Bounds along a uniform stretch of B₃¹³⁺ (isosceles triangle with apex angle 90°)

Two electrons move in the continuum around fixed nuclei: B(1) and B(3) are each a distance R from B(2), at an angle of 90°. In atomic units Ĥ = h₁ + h₂ + 1/r₁₂ + 67.6776…/R, with h = −∇²/2 − 5/r_B(1) − 5/r_B(2) − 5/r_B(3), and the last term of Ĥ is the Coulomb energy among the centres. The point group is C2v, with B(1) at (0, 0.71, −0.24)R, B(2) at (0, 0, 0.47)R and B(3) at (0, −0.71, −0.24)R. Enclose the lowest singlet and triplet at R = 0.4, 0.6 and 1, and the two-electron levels between those sizes.

Bounds are rounded outwards (lower ones down, upper ones up), with a²L rounded down and the tangents' coefficients up. Gaps come from the printed numbers.

Certified lower bounds on the lowest few levels of h are:

R | 1a₁ | 1b₂ | 2a₁ | 3a₁ | 1b₁
0.4 | −40.230 | −29.049 | −25.026 | −16.146 | −19.574
0.6 | −31.155 | −25.662 | −23.615 | −14.669 | −16.425
1 | −22.984 | −21.101 | −20.838 | −12.836 | −12.515

The electrons' repulsion is positive, so filling those levels gives a lower bound, called bare. Bazley's bound restores part of the repulsion, by the Cauchy–Schwarz inequality 1/r₁₂ ≥ (Q r₁₂ Q)⁻¹ on a set Q of orbital pairs. Correlated Gaussians give the upper bound. If that lies below Bazley's bound ρ on the next level of the same symmetry (or a later one, if several are treated together), their residual, weighted by the inverse kinetic energy, gives a third lower bound (Temple and Lehmann). The lowest singlet has no node and so is totally symmetric, while for other spins the lower bounds are taken over every symmetry and Gaussians are tried in the likeliest. The leading configurations' weights are uncertified. These first tables omit the Coulomb energy among the centres, and give in brackets the gap to the upper bound as a share of the trial function's mean electron repulsion W.

R | lowest singlet found | W | bare | Bazley | ρ | best enclosure
0.4 | ¹A₁ (1a₁)² over 99% | 3.101 | −80.460 | −77.441 (7.1%) | −62.38 | [−77.2199216, −77.2198582] (0.0020%)
0.6 | ¹A₁ (1a₁)² 99% | 2.348 | −62.310 | −59.961 (6.6%) | −52.3 | [−59.805798, −59.805648] (0.0064%)
1 | ¹A₁ (1a₁)² 84%, 1a₁ 2a₁ 13% | 1.555 | −45.968 | −44.110 (8.5%) | −41.97 | [−43.978466, −43.977615] (0.055%)

R | lowest triplet found | W | bare | Bazley | ρ | best enclosure
0.4 | ³B₂ 1a₁ 1b₂ over 99% | 1.980 | −69.279 | −67.307 (3.9%) | −52.21 | [−67.2295607, −67.2294818] (0.0040%)
0.6 | ³B₂ 1a₁ 1b₂ over 99% | 1.488 | −56.817 | −55.327 (4.2%) | −47.88 | [−55.264300, −55.264194] (0.0071%)
1 | ³B₂ 1a₁ 1b₂ over 99% | 0.976 | −44.085 | −43.102 (8.3%) | −41.14 | [−43.021858, −43.021430] (0.044%)

R | triplet − singlet with Bazley's bounds | with the best
0.4 | [9.9128582, 10.2115182] | [9.9902975, 9.9904398]
0.6 | [4.478648, 4.696806] | [4.541348, 4.541604]
1 | [0.875615, 1.088570] | [0.955757, 0.957036]

Scaling lengths by R turns R²Ĥ into a kinetic energy plus R times a fixed potential, so for the total energy R²E is concave. At each size a, adding the centres' unrounded energy gives totals L ≤ E ≤ U. Chords of a²L bound R²E from below, and the trial function, of kinetic energy T, gives the tangent a²T + a(U − T)R from above. U is raised by 0.0001, which covers the rounding of T for R ≥ a/2.

a | singlet [L, U] | T | a²L | tangent | halfway to the next size
0.4 | [91.9742, 91.9745] | 29.5277 | 14.7158 | 4.7245 + 24.9788R | E(0.5) ∈ [67.5, 68.9]
0.6 | [52.9903, 52.9906] | 21.8722 | 19.0765 | 7.8740 + 18.6711R | E(0.8) ∈ [33.4, 35.7]
1 | [23.6992, 23.7002] | 20.2685 | 23.6992 | 20.2685 + 3.4317R | —

a | triplet [L, U] | T | a²L | tangent | halfway to the next size
0.4 | [101.9646, 101.9648] | 36.5921 | 16.3143 | 5.8548 + 26.1491R | E(0.5) ∈ [74.0, 75.7]
0.6 | [57.5318, 57.5321] | 27.4807 | 20.7114 | 9.8931 + 18.0309R | E(0.8) ∈ [35.4, 38.0]
1 | [24.6558, 24.6564] | 23.6485 | 24.6558 | 23.6485 + 1.0079R | —